Exactly solvable pieces for the spin-3/2 Heisenberg model on a bond-depleted triangular lattice, J = (−1, 1, 2/3, 1)

Spins 3/2 sit on an infinite triangular lattice with 1/12 of its bonds removed. Its 2D cell has four sites (A1, A2, B, C), and A1(1,0) is A1 shifted by (1,0) cells. Each cell's eleven bonds form four symmetry classes:
class 1, J₁ = −1: A1–A1(1,0), A2–A2(1,0) (making chains)
class 2, J₂ = 1: B–B(1,0) (making chains)
class 3, J₃ = 2/3: A1–C, A1–C(1,0), A2–C, A2–C(−1,0) (making one-dimensional strands)
class 4, J₄ = 1: A1–B, A1–B(1,0), A2–B(0,−1), A2–B(−1,−1) (making one-dimensional strands)
H = Σ J Sᵢ·Sⱼ counts each bond once, with ħ = 1. Bound the ground-state energy per site, e.

Decimal bounds are rounded outwards (lower ones down, upper ones up). Gaps and percentages come from the printed numbers.

Let cₖ be the mean of ⟨S·S⟩ over class k. The classes have 1/2, 1/4, 1 and 1 bonds per site, so e = −(1/2)c₁ + (1/4)c₂ + (2/3)c₃ + c₄. An operator inequality on a small piece, averaged over its symmetry copies, constrains c₁, c₂, c₃ and c₄ in any state. Minimizing e under such constraints gives a lower bound. A piece's sites are numbered as listed, and a sum of spins shares its letter with its quantum number.

Single bonds allow −15/4 ≤ c₁, c₂, c₃, c₄ ≤ 9/4, so e ≥ −133/16, with the optimum c = (9/4, −15/4, −15/4, −15/4).

Stars.
(a) On the four-arm star {B, A1, A1(−1,0), A2(0,1), A2(1,1)}, K = S₂+S₃+S₄+S₅ and T = S₁+K give S₁·K = (1/2)T(T+1) − (1/2)K(K+1) − 15/8, with minimum −21/2 at (K, T) = (6, 9/2) (next −9 at (5, 7/2), then −15/2 at (4, 5/2)). Its four bonds of class 4 give 4c₄ ≥ −21/2, which the last optimum's −15 violates.
(b) The four-arm star {C, A1, A2, A1(−1,0), A2(1,0)} has the levels of (a). Its four bonds of class 3 give 4c₃ ≥ −21/2, which the last optimum's −15 violates.
(c) On the six-arm star {B, A1, A1(−1,0), A2(0,1), B(1,0), B(−1,0), A2(1,1)}, K = S₂+…+S₇ and T = S₁+K give S₁·K = (1/2)T(T+1) − (1/2)K(K+1) − 15/8, with minimum −15 at (K, T) = (9, 15/2) (next −27/2 at (8, 13/2), then −12 at (7, 11/2)). Its bonds 1–5, 1–6 (class 2) and 1–2, 1–3, 1–4, 1–7 (class 4) give 2c₂ + 4c₄ ≥ −15, which the last optimum's −45/2 violates.
By c₁ ≤ 9/4, (a), (b) and (c), e = (1/2)(−c₁) + (1/8)(4c₄) + (1/6)(4c₃) + (1/8)(2c₂ + 4c₄) ≥ −9/8 − 21/16 − 7/4 − 15/8 = −97/16, now at c = (9/4, −9/4, −21/8, −21/8).

Simplices.
(d) On the triangle {A1, B, B(1,0)}, T = S₁+S₂+S₃ gives S₁·S₂ + S₁·S₃ + S₂·S₃ = (1/2)T(T+1) − 45/8, with minimum −21/4 at T = 1/2 (next −15/4 at 3/2, then −5/4 at 5/2). Its bonds 2–3 (class 2) and 1–2, 1–3 (class 4) give c₂ + 2c₄ ≥ −21/4, which the last optimum's −15/2 violates.
By c₁ ≤ 9/4, (a), (b) and (d), e = (1/2)(−c₁) + (1/8)(4c₄) + (1/6)(4c₃) + (1/4)(c₂ + 2c₄) ≥ −9/8 − 21/16 − 7/4 − 21/16 = −11/2, now at c = (9/4, 0, −21/8, −21/8).

Complete multipartite pieces gain nothing, as c = (9/4, 0, −21/8, −21/8) still satisfies all 4 inequalities kept for these pieces, which aren't listed here.

Pieces with weighted inner bonds.
(e) On the 5-site piece {A1, C, C(1,0), B, B(1,0)}, K = S₄+S₅, L = S₂+S₃+K and T = S₁+L give 2S₁·L + S₄·S₅ = T(T+1) − L(L+1) + (1/2)K(K+1) − 15/2, with minimum −75/4 at (K, L, T) = (2, 5, 7/2) and (3, 6, 9/2) (next −71/4 at (1, 4, 5/2)). Its bonds 4–5 (class 2), 1–2, 1–3 (class 3) and 1–4, 1–5 (class 4), counted with their weights, give c₂ + 4c₃ + 4c₄ ≥ −75/4, which the last optimum's −21 violates.
(f) On the 7-site piece {B, B(1,0), A1, A2(1,1), B(−1,0), A1(−1,0), A2(0,1)}, K = S₃+S₄, L = S₂+K, M = S₆+S₇, N = S₅+M, P = L+N and T = S₁+P give 5S₁·P + 3S₅·M + 3S₂·K = (5/2)T(T+1) − (5/2)P(P+1) + (3/2)N(N+1) − (3/2)M(M+1) + (3/2)L(L+1) − (3/2)K(K+1) − 165/8, with minimum −66 at (K, L, M, N, P, T) = (3, 3/2, 3, 3/2, 3, 3/2), (3, 3/2, 3, 5/2, 4, 5/2) and (3, 5/2, 3, 5/2, 5, 7/2) (next −63 at (3, 3/2, 3, 7/2, 5, 7/2) and (3, 5/2, 3, 7/2, 6, 9/2)), up to swapping like groups of sites. Its bonds 1–2, 1–5 (class 2) and 1–3, 1–4, 1–6, 1–7, 2–3, 2–4, 5–6, 5–7 (class 4), counted with their weights, give 10c₂ + 32c₄ ≥ −66, which the last optimum's −84 violates.
By c₁ ≤ 9/4, (a), (e) and (f), e = (1/2)(−c₁) + (1/60)(4c₄) + (1/6)(c₂ + 4c₃ + 4c₄) + (1/120)(10c₂ + 32c₄) ≥ −9/8 − 7/40 − 25/8 − 11/20 = −199/40, now at c = (9/4, 9/5, −201/80, −21/8).

Trial states give upper bounds.
Put B and C down and A1 and A2 up in every cell. Then 0 of 2, 0 of 1, 4 of 4 and 4 of 4 bonds are antiparallel, so c = (9/4, 9/4, −9/4, −9/4) and e ≤ −69/16 = −4.3125.
On each antiparallel bond, with i up and j down, now apply exp(−2iθ SˣᵢSʸⱼ), and write s = sin θ, u = cos θ. These gates commute, and a partner of spin S shortens a site's mean spin by u^(2S). Summing 2S over a site's partners gives m = 12. With g = uᵐ⁻¹, a gated bond's ⟨S·S⟩ is multiplied by gᵢgⱼ + s(gᵢ + gⱼ), and any other's by u^(2S) for each partner that its ends don't share:
  c₁ = (9/4)u¹²
  c₂ = (9/4)u¹²
  c₃ = −(9/4)u²² − (9/2)su¹¹
  c₄ = −(9/4)u²² − (9/2)su¹¹
At s = 0.08, c ≈ (2.1650, 2.1650, −2.4441, −2.4441) and e ≤ −4.6147.

Each row keeps the pieces above it, except in the last column. Gaps run from the exact fractions above to the −4.6147 of the gated state, relative to its magnitude.
pieces added | inequalities kept for these pieces (the strongest for each left side) | e ≥ | gap | e ≥ from these and single bonds
single bonds | 8 | −8.3125 | 80% | −8.3125
stars | 21 | −6.0625 | 31% | −6.0625
simplices | 3 | −5.5000 | 19% | −6.8125
complete multipartite pieces | 4 | −5.5000 | 19% | −7.0625
pieces with weighted inner bonds | 325 | −4.9750 | 7.8% | −4.9750
The last column also rests on:
  2c₃ + 2c₄ ≥ −12, from equal weights on the square {A1, A1(1,0), B(1,0), C(1,0)} (opposite corners first)
  4c₄ ≥ −12, from equal weights on the square {A1, A2(1,1), B, B(1,0)} (opposite corners first)
  2c₁ + 8c₄ ≥ −33/2, from weights 2 (1–2, 1–3, 1–4, 1–5) and 1 (2–3, 4–5) on the bow tie {B, A1, A1(−1,0), A2(0,1), A2(1,1)}
  for simplices, e = (1/2)(−c₁) + (2/3)c₃ + (1/2)c₄ + (1/4)(c₂ + 2c₄) ≥ −9/8 − 5/2 − 15/8 − 21/16 = −109/16
  for complete multipartite pieces, e = (1/2)(−c₁) + (1/4)c₂ + (1/3)(2c₃ + 2c₄) + (1/12)(4c₄) ≥ −9/8 − 15/16 − 4 − 1 = −113/16
  for pieces with weighted inner bonds, e = (31/60)(−c₁) + (1/6)(c₂ + 4c₃ + 4c₄) + (1/120)(2c₁ + 8c₄) + (1/120)(10c₂ + 32c₄) ≥ −93/80 − 25/8 − 11/80 − 11/20 = −199/40
Of the inequalities kept in all rows together, 344 aren't printed above, as no bound in the table needs them.

So −4.9750 ≤ e ≤ −4.6147. The gated state leaves slack 0.0850 in c₁ ≤ 9/4, 0.7236 in (a), 1.3622 in (e) and 9.4388 in (f). Multiplied by 1/2, 1/60, 1/6 and 1/120, that is 12%, 3%, 63% and 22% of the gap of 0.3603. With e ≤ −4.6147, single bonds and the lettered inequalities force c₁ ≥ 1.529; c₂ ≥ −3.542; −2.625 ≤ c₃ ≤ −1.972; −2.625 ≤ c₄ ≤ −0.854.

Varying J₄ alone also uses:
  2c₂ ≥ −6, from equal weights on the two-arm star {B, B(1,0), B(−1,0)}
  8c₂ + 14c₄ ≥ −69/2, from weights 4 (1–2, 1–3, 1–4, 1–5) and 3 (2–3, 4–5) on the bow tie {B, A1, B(1,0), A1(−1,0), B(−1,0)}
  14c₂ + 40c₄ ≥ −84, from weights 7 (1–2, 1–3, 1–4, 1–5, 1–6, 1–7) and 3 (2–3, 2–4, 5–6, 5–7) on the 7-site piece {B, B(1,0), A1, A2(1,1), B(−1,0), A1(−1,0), A2(0,1)}
The bound is then a broken line:
J₄ | optimal c | e ≥
0 to 7/16 | (9/4, −3, −21/8, −3/4) | −29/8 − (3/4)J₄
7/16 to 5/7 | (9/4, −51/31, −21/8, −189/124) | −815/248 − (189/124)J₄
5/7 to 4/5 | (9/4, −1, −21/8, −7/4) | −25/8 − (7/4)J₄
4/5 to 14/15 | (9/4, 0, −21/8, −33/16) | −23/8 − (33/16)J₄
14/15 to 2 | (9/4, 9/5, −201/80, −21/8) | −47/20 − (21/8)J₄